Weighted clusters for the spin-1/2 Heisenberg model on a partly bond-decorated deltoidal trihexagonal lattice, J = (1, 1, 1)

Spins 1/2 sit on the infinite deltoidal trihexagonal lattice with an extra site on each bond of one kind. Its 2D cell has twelve sites (A, B1 to B3, C1, C2, D1 to D6), and B1(−1,1) is B1 shifted by (−1,1) cells. Each cell's 18 bonds form three symmetry classes:
class 1, J₁ = 1: A–B1, A–B1(−1,1), A–B2, A–B2(0,1), A–B3, A–B3(−1,0) (original bonds, making a connected net)
class 2, J₂ = 1: B1–D2, B1–D3, B2–D4, B2–D6, B3–D1, B3–D5 (making three-site paths)
class 3, J₃ = 1: C1–D1(0,−1), C1–D2, C1–D4, C2–D3, C2–D5, C2–D6(1,0) (making three-arm stars)
H = Σ J Sᵢ·Sⱼ counts each bond once, with ħ = 1. Bound the ground-state energy per site, e.

Bounds are rounded outwards (lower ones down, upper ones up). Gaps and percentages come from the printed numbers.

Let c₁, c₂, c₃ be the means of ⟨S·S⟩ over each class. Then e = 0.5 c₁ + 0.5 c₂ + 0.5 c₃. Adding angular momenta shows 3c₃ ≥ −5/4 on a three-arm star (C1, D2, D4, D1(0,−1)) and 2c₁ + 2c₂ ≥ −3/2 on a four-arm star (B1, A, D2, D3, A(1,−1)). Multiplying by 1/6 and 0.25 and summing gives e ≥ −0.5834.

Any state bounds e from above. These repeat a unit along the given cell vectors, perhaps with commuting or disjoint gates on top, so that interval arithmetic can evaluate them on the infinite lattice.
optimized unit | repeated by | e ≤
twelve unentangled spins | (1,0) (0,1) | −0.375 + 10⁻⁶
twelve spins with 18 commuting gates exp(−iθSᶻSᶻ), one a bond, in local axes | (1,0) (0,1) | −0.5112
one 12-site cluster | (1,0) (0,1) | −0.4940
one 12-site cluster joined by three 4-site gates | (1,0) (0,1) | −0.5254

For Anderson's cluster bound, spread one cell's total couplings, 6 for c₁, 6 for c₂ and 6 for c₃, over the matching terms in a cluster, to make an operator W. Averaged over its symmetry copies, ⟨W⟩ = 12e in the ground state, so e ≥ λ/12 for its lowest eigenvalue λ. The weights can be tuned, and other terms added with weights that cancel over equivalent places, since neither changes that average. These are six of 46 clusters tried with tuned weights, each the best trade-off of bound and simplicity in its size range, except V, picked as a weaker contrast:
I, D1 with its two neighbours and four further sites: D1, C1(0,1), B3, D2(0,1), D4(0,1), A, A(1,0)
II, D1 with its two neighbours and five further sites: D1, C1(0,1), B3, D5, D2(0,1), D4(0,1), A, A(1,0)
III, C1 with its three neighbours and seven further sites: C1, D1(0,−1), B3(0,−1), D2, D4, B1, B2, A, D5(0,−1), A(0,−1), A(1,−1)
IV, C1 with its three neighbours and nine further sites: C1, D2, D4, D1(0,−1), B1, B2, B3(0,−1), A, A(0,−1), A(1,−1), D3, D6, D5(0,−1)
V, B1 with its four neighbours and eight further sites: B1, D2, D3, A, A(1,−1), C1, C2, B2, B3, B2(1,0), B3(0,−1), A(1,0), A(0,−1)
VI, B1 with its four neighbours and ten further sites: B1, D2, D3, A, A(1,−1), C1, C2, B2, B3, B2(1,0), B3(0,−1), D4, D5, D1(0,−1), D6(1,0)

The table has certified lower bounds on e, with the number of free weights in brackets. The gap is from a row's best bound to the best trial state's energy, relative to that energy's magnitude, 0.5254.
cluster | sites | bonds by class | equal weights | tuned weights | added pair terms | added four-site terms | gap | seconds
I | 7 | 2+1+3 | −0.6325 | −0.6177 (1) | −0.6128 (3) | −0.6119 (9) | 16% | 0.1
II | 8 | 2+2+3 | −0.5752 | −0.5720 (2) | −0.5615 (5) | −0.5608 (14) | 6.7% | 0.2
III | 11 | 6+4+3 | −0.5819 | −0.5681 (5) | −0.5577 (17) | not run | 6.1% | 0.5
IV | 13 | 6+6+3 | −0.5618 | −0.5595 (1) | −0.5572 (2) | −0.5571 (5) | 6.0% | 2
V | 13 | 10+2+2 | −0.6777 | −0.6522 (2) | −0.6278 (7) | not run | 19% | 1
VI | 15 | 6+6+6 | −0.6039 | −0.5634 (3) | −0.5542 (9) | not run | 5.5% | 13
On VI, tuned weights close 52% of the gap from −0.6039 and added pair terms 12%. The 11 sites of III beat the 13 of V by 0.0701.

Number the sites of IV from 1 to 13. Each row's terms share its weight evenly.
for | terms | equal weight | mean in a ground state of that W | tuned weight
c₁ | 5–8, 5–10, 6–8, 6–9, 7–9, 7–10 | 6 | −0.353 | 6
c₂ | 2–5, 3–6, 4–7 | 3 | −0.311 | 3.5
c₂ | 5–11, 6–12, 7–13 | 3 | −0.415 | 2.5
c₃ | 1–2, 1–3, 1–4 | 6 | −0.407 | 6
Equal weights let c₂ be −0.415 on 5–11 but −0.311 on the equivalent 2–5. Tuning gives these two terms the weights 0.83 and 1.2, and both means become −0.356 in a mixture of the tuned W's lowest states. For total Sᶻ = 1/2, 3/2, 5/2, 7/2, 9/2, W's lowest levels are −6.7135, −6.7135, −6.7135, −4.8906, −2.4842, and no other sector goes below the least of them. With these rounded weights, interval Cholesky factorization proves W ≥ −6.7136, so e ≥ −0.5595.

That optimum still tells apart operators that the lattice makes equivalent. Added terms equalize the set below.
added terms | mean beforehand | weight
S·S on 2–8, 2–10, 3–8, 3–9, 4–9, 4–10 | 0.211 | −2.1
S·S on 8–11, 8–12, 9–12, 9–13, 10–11, 10–13 | 0.231 | 2.1
The four earlier weights are now 6, 3.35, 2.65, 6. With this rounding, W ≥ −6.6865, so e ≥ −0.5573, a gain of 0.0022. The table's −0.5572 comes from a separate certificate, with the weights tuned to seven decimals.

The best lower bound is the table's entry for VI with added pair terms, whose certificate isn't printed. So −0.5542 ≤ e ≤ −0.5254, which is 0.1504 to 0.1792 below the unentangled state's −0.375. Quantum Monte Carlo on 768 sites at temperature 1/40 gives an uncertified −0.5298 ± 0.0001, 85% of the way from the lower bound to the upper.
uncertified mean | optimum of cluster VI | best trial state | difference × coefficient in e
c₁ | −0.3535 | −0.2748 | 0.0394
c₂ | −0.3560 | −0.3856 | −0.0148
c₃ | −0.3989 | −0.3905 | 0.0042
The last column adds up to 0.0288, which is cluster VI's gap.

Retuning cluster IV, without added terms, at other values of J₃ gives these bounds, beside its uncertified means:
J₃ | e ≥ | c₁ | c₂ | c₃
0.25 | −0.4112 | −0.35 | −0.38 | −0.38
0.5 | −0.4597 | −0.35 | −0.37 | −0.39
0.75 | −0.5093 | −0.36 | −0.36 | −0.40
1.25 | −0.6100 | −0.36 | −0.35 | −0.41
1.5 | −0.6608 | −0.36 | −0.35 | −0.41
2 | −0.7628 | −0.37 | −0.34 | −0.41
Used as a trial state at another J₃, the original ground state has energy e + (0.5 c₃)(J₃ − 1), which can't be below that row's bound. Since e ≤ −0.5254, J₃ = 2 gives c₃ ≥ (−0.7628 + 0.5254)/0.5 ≥ −0.475 and J₃ = 0.25 gives c₃ ≤ (−0.4112 + 0.5254)/(−0.375) ≤ −0.304.